³⁷Ar in Elliott's model with Majorana exchange and pairing: Casimir bounds

³⁷Ar is modelled as ten protons and eleven neutrons in the sd shell, a finite basis of six oscillator orbitals, outside ¹⁶O. In MeV,
H = −0.02 Q·Q − M − 0.2 P,
where Q = Σ √(16π/5) r²Y₂ is Elliott's quadrupole operator within the shell (oscillator length 1), M sums the exchange of positions over all pairs, and P is isovector pairing, which has the eigenvalue 6 on one fully coherent L = S = 0 pair. Bound the ground-state energy E.

After allowing for any numerical error, bounds are rounded outwards (lower ones down, upper ones up). Gaps come from the printed numbers.

E is at least the sum of the terms' separate minima, which group theory bounds. Q·Q = 4C − 3L(L + 1) ≤ 4C, with the SU(3) Casimir C = λ² + μ² + λμ + 3λ + 3μ. The orbital symmetry is a Young diagram of 21 boxes, with at most four columns (for the four spin–isospin states). Its greatest C comes from giving its rows to orbitals (n_z, n_x, n_y) in an extreme order, with λ = Σ(n_z − n_x) and μ = Σ(n_x − n_y). For [4 4 4 4 4 1],
4·(2,0,0) + 4·(1,1,0) + 4·(1,0,1) + 4·(0,2,0) + 4·(0,1,1) + (0,0,2) = (16, 16, 10), so (λ, μ) = (0, 6) and C = 54.
M is fixed by the diagram, as pairs in a row minus pairs in a column: 30 − 45 = −15.
The three diagrams are:
diagram | quanta | (λ, μ) | C | M | −0.08 C − M
[4 4 4 4 4 1] | (16, 16, 10) | (0, 6) | 54 | −15 | 10.68
[4 4 4 4 3 2] | 4·(2,0,0) + 4·(1,1,0) + 4·(1,0,1) + 4·(0,2,0) + 3·(0,1,1) + 2·(0,0,2) = (16, 15, 11) | (1, 4) | 36 | −18 | 15.12
[4 4 4 3 3 3] | 4·(2,0,0) + 4·(1,1,0) + 4·(1,0,1) + 3·(0,2,0) + 3·(0,1,1) + 3·(0,0,2) = (16, 13, 13) | (3, 0) | 18 | −21 | 19.56

The SO(5) quasi-spin Casimir gives P = (21 − v)(9 − v)/8 + [t(t + 1) − T(T + 1)]/2, when v nucleons of isospin t are unpaired. For T ≥ 1/2, its greatest values are 20 at (v, t, T) = (1, 1/2, 1/2), 37/2 at (1, 1/2, 3/2), 27/2 at (3, 1/2, 1/2) and 27/2 at (3, 3/2, 3/2). Together, E ≥ 10.68 − 0.2·20 = 6.68 MeV.

The density-matrix conditions DQG (⟨O†O⟩ ≥ 0 for O quadratic in the nucleon operators) and T1, T2 (⟨O†O + OO†⟩ ≥ 0 for cubic O), averaged over isospin with ⟨T²⟩ ≥ 3/4, treat the terms together. The caps Q·Q ≤ 216, M ≤ −15 and P ≤ 20 can be added to them. Gaps to the best upper bound are shares of the quadrupole energy's cap, 4.32 MeV, and the relaxations' means are uncertified.
method | bound | gap | ⟨Q·Q⟩ | ⟨M⟩ | ⟨P⟩ | time
separate minima | ≥ 6.68 | 12% | – | – | – | –
DQG | ≥ 6.26 | 22% | 212.07 | −15.00 | 22.47 | 60 ms
DQG, caps | ≥ 6.68 | 12% | 216.00 | −15.00 | 20.00 | 70 ms
DQG, T1, T2 | ≥ 6.43 | 18% | 211.68 | −15.00 | 21.68 | 0.7 s
DQG, T1, T2, caps | ≥ 6.68 | 12% | 215.99 | −15.00 | 20.00 | 0.8 s
Hartree–Fock | ≤ 8.36 | – | 182.40 | −15.00 | 15.00 | 90 ms
diagonalization | ≤ 7.20 | – | 213.78 | −15.03 | 17.81 | 70 ms

The DQG optimum exceeds P's cap by 2.47. Adding one cap alone raises its bound to 6.67 for P, and the others change nothing to these digits. With T1 and T2, the optimum exceeds P's cap by 1.68. In the best trial state, the terms fall short of their caps by 0.02·(216 − 213.78) ≈ 0.04 MeV (Q·Q), 1·(−15 − (−15.03)) ≈ 0.03 MeV (M) and 0.2·(20 − 17.81) ≈ 0.44 MeV (P). In all, 6.68 ≤ E ≤ 7.20 MeV. Any other diagram raises the separate minima by at least 4.44, and E is at most 0.52 above them, so the ground state has weight at least 1 − 0.52/4.44 ≥ 0.88 in [4 4 4 4 4 1].